Exactly solvable pieces for the spin-1 Heisenberg model on a bond-depleted body-centred cubic lattice, J = (2/3, 1, 1/2, 1)

Spins 1 sit on an infinite body-centred cubic lattice with 1/8 of its bonds removed. Its 3D cell has four sites (A1, A2, B, C), and C(1,1,0) is C shifted by (1,1,0) cells. Each cell's 14 bonds form four symmetry classes:
class 1, J₁ = 2/3: A1–C, A1–C(1,1,0), A2–C, A2–C(−1,−1,0) (making one-dimensional strands)
class 2, J₂ = 1: A1–B, A1–B(1,1,0), A2–B(0,0,1), A2–B(−1,−1,1) (making one-dimensional strands)
class 3, J₃ = 1/2: A1–A1(1,0,0), A1–A1(0,1,0), A2–A2(1,0,0), A2–A2(0,1,0) (making sheets)
class 4, J₄ = 1: B–B(1,0,0), B–B(0,1,0) (making sheets)
H = Σ J Sᵢ·Sⱼ counts each bond once, with ħ = 1. Bound the ground-state energy per site, e.

Decimal bounds are rounded outwards (lower ones down, upper ones up). Gaps and percentages come from the printed numbers.

Let cₖ be the mean of ⟨S·S⟩ over class k. The classes have 1, 1, 1 and 1/2 bonds per site, so e = (2/3)c₁ + c₂ + (1/2)c₃ + (1/2)c₄. An operator inequality on a small piece, averaged over its symmetry copies, constrains c₁, c₂, c₃ and c₄ in any state. Minimizing e under such constraints gives a lower bound. A piece's sites are numbered as listed, and a sum of spins shares its letter with its quantum number.

Single bonds allow −2 ≤ c₁, c₂, c₃, c₄ ≤ 1, so e ≥ −16/3, with the optimum c = (−2, −2, −2, −2).

Stars.
(a) On the four-arm star {B, A1, A2(0,0,−1), A1(−1,−1,0), A2(1,1,−1)}, K = S₂+S₃+S₄+S₅ and T = S₁+K give S₁·K = (1/2)T(T+1) − (1/2)K(K+1) − 1, with minimum −5 at (K, T) = (4, 3) (next −4 at (3, 2), then −3 at (2, 1)). Its four bonds of class 2 give 4c₂ ≥ −5, which the last optimum's −8 violates.
(b) The four-arm star {C, A1, A2, A1(−1,−1,0), A2(1,1,0)} has the levels of (a). Its four bonds of class 1 give 4c₁ ≥ −5, which the last optimum's −8 violates.
(c) On the eight-arm star {B, A1, A2(0,0,−1), B(1,0,0), B(−1,0,0), B(0,1,0), B(0,−1,0), A1(−1,−1,0), A2(1,1,−1)}, K = S₂+…+S₉ and T = S₁+K give S₁·K = (1/2)T(T+1) − (1/2)K(K+1) − 1, with minimum −9 at (K, T) = (8, 7) (next −8 at (7, 6), then −7 at (6, 5)). Its bonds 1–2, 1–3, 1–8, 1–9 (class 2) and 1–4, 1–5, 1–6, 1–7 (class 4) give 4c₂ + 4c₄ ≥ −9, which the last optimum's −16 violates.
(d) The eight-arm star {A1, B, C, A1(1,0,0), A1(−1,0,0), A1(0,1,0), A1(0,−1,0), B(1,1,0), C(1,1,0)} has the levels of (c). Its bonds 1–3, 1–9 (class 1), 1–2, 1–8 (class 2) and 1–4, 1–5, 1–6, 1–7 (class 3) give 2c₁ + 2c₂ + 4c₃ ≥ −9, which the last optimum's −16 violates.
By (a), (b), (c) and (d), e = (1/16)(4c₂) + (5/48)(4c₁) + (1/8)(4c₂ + 4c₄) + (1/8)(2c₁ + 2c₂ + 4c₃) ≥ −5/16 − 25/48 − 9/8 − 9/8 = −37/12, now at c = (−5/4, −5/4, −1, −1).

Complete multipartite pieces.
(e) On the square {A1, A2(1,1,0), C, C(1,1,0)} (opposite corners first), K = S₁+S₂, L = S₃+S₄ and T = K+L give K·L = (1/2)T(T+1) − (1/2)L(L+1) − (1/2)K(K+1), with minimum −6 at (K, L, T) = (2, 2, 0) (next −5 at (2, 2, 1)). Its four bonds of class 1 give 4c₁ ≥ −6, which the last optimum's −5 satisfies.
They gain nothing, as c = (−5/4, −5/4, −1, −1) still satisfies all 17 inequalities kept for these pieces. The others aren't listed here.

Trial states give upper bounds.
Put B and C down and A1 and A2 up, reversing with each step along the first or second axis. Then 4 of 4, 4 of 4, 4 of 4 and 2 of 2 bonds are antiparallel, so c = (−1, −1, −1, −1) and e ≤ −8/3 < −2.6666.
On each antiparallel bond, with i up and j down, now apply exp(−2iθ SˣᵢSʸⱼ), and write s = sin θ, u = cos θ. These gates commute, and a partner of spin S shortens a site's mean spin by u^(2S). Summing 2S over a site's partners gives m = 16 (A1, A2, B) and 8 (C). With g = uᵐ⁻¹, a gated bond's ⟨S·S⟩ is multiplied by gᵢgⱼ + s(gᵢ + gⱼ):
  c₁ = −u²² − su⁷ − su¹⁵
  c₂ = −u³⁰ − 2su¹⁵
  c₃ = −u³⁰ − 2su¹⁵
  c₄ = −u³⁰ − 2su¹⁵
At s = 0.07, c ≈ (−1.0837, −1.0639, −1.0639, −1.0639) and e ≤ −2.8502.

Each row keeps the pieces above it, except in the last column. Gaps run from the exact fractions above to the −2.8502 of the gated state, relative to its magnitude.
pieces added | inequalities kept for these pieces (the strongest for each left side) | e ≥ | gap | e ≥ from these and single bonds
single bonds | 8 | −5.3334 | 87% | −5.3334
stars | 24 | −3.0834 | 8.2% | −3.0834
complete multipartite pieces | 17 | −3.0834 | 8.2% | −3.5000
The last column also rests on:
  2c₁ + 2c₂ + 2c₃ ≥ −8, from equal weights on the complete bipartite graph of 2 + 3 sites {A1, A1(1,1,0), A1(1,0,0), B(1,1,0), C(1,1,0)}
  4c₂ + 4c₄ ≥ −10, from equal weights on the complete bipartite graph of 2 + 4 sites {B, B(1,1,0), A1, B(1,0,0), B(0,1,0), A2(1,1,−1)}
  for complete multipartite pieces, e = (1/24)(4c₁) + (1/4)(2c₁ + 2c₂ + 2c₃) + (1/8)(4c₂ + 4c₄) ≥ −1/4 − 2 − 5/4 = −7/2
Of the inequalities kept in all rows together, 34 aren't printed above, as no bound in the table needs them.

So −3.0834 ≤ e ≤ −2.8502. The gated state leaves slack 0.7444 in (a), 0.6652 in (b), 0.4888 in (c) and 0.4492 in (d). Multiplied by 1/16, 5/48, 1/8 and 1/8, that is 20%, 30%, 26% and 24% of the gap of 0.2332. With e ≤ −2.8502, single bonds and the lettered inequalities force −1.250 ≤ c₁ ≤ −0.690; −1.250 ≤ c₂ ≤ −0.317; −1.467 ≤ c₃ ≤ −0.533; −1.933 ≤ c₄ ≤ −0.533.

Varying J₃ alone also uses:
  2c₂ + 4c₃ ≥ −7, from equal weights on the six-arm star {A1, B, A1(1,0,0), A1(−1,0,0), A1(0,1,0), A1(0,−1,0), B(1,1,0)}
  2c₁ + 4c₃ ≥ −7, from equal weights on the six-arm star {A1, C, A1(1,0,0), A1(−1,0,0), A1(0,1,0), A1(0,−1,0), C(1,1,0)}
The bound is then a broken line:
J₃ | optimal c | e ≥
0 to 1 | (−5/4, −5/4, −1, −1) | −31/12 − J₃
1 to 4/3 | (−5/4, −1, −9/8, −5/4) | −59/24 − (9/8)J₃
4/3 to 2 | (−1, −1, −5/4, −5/4) | −55/24 − (5/4)J₃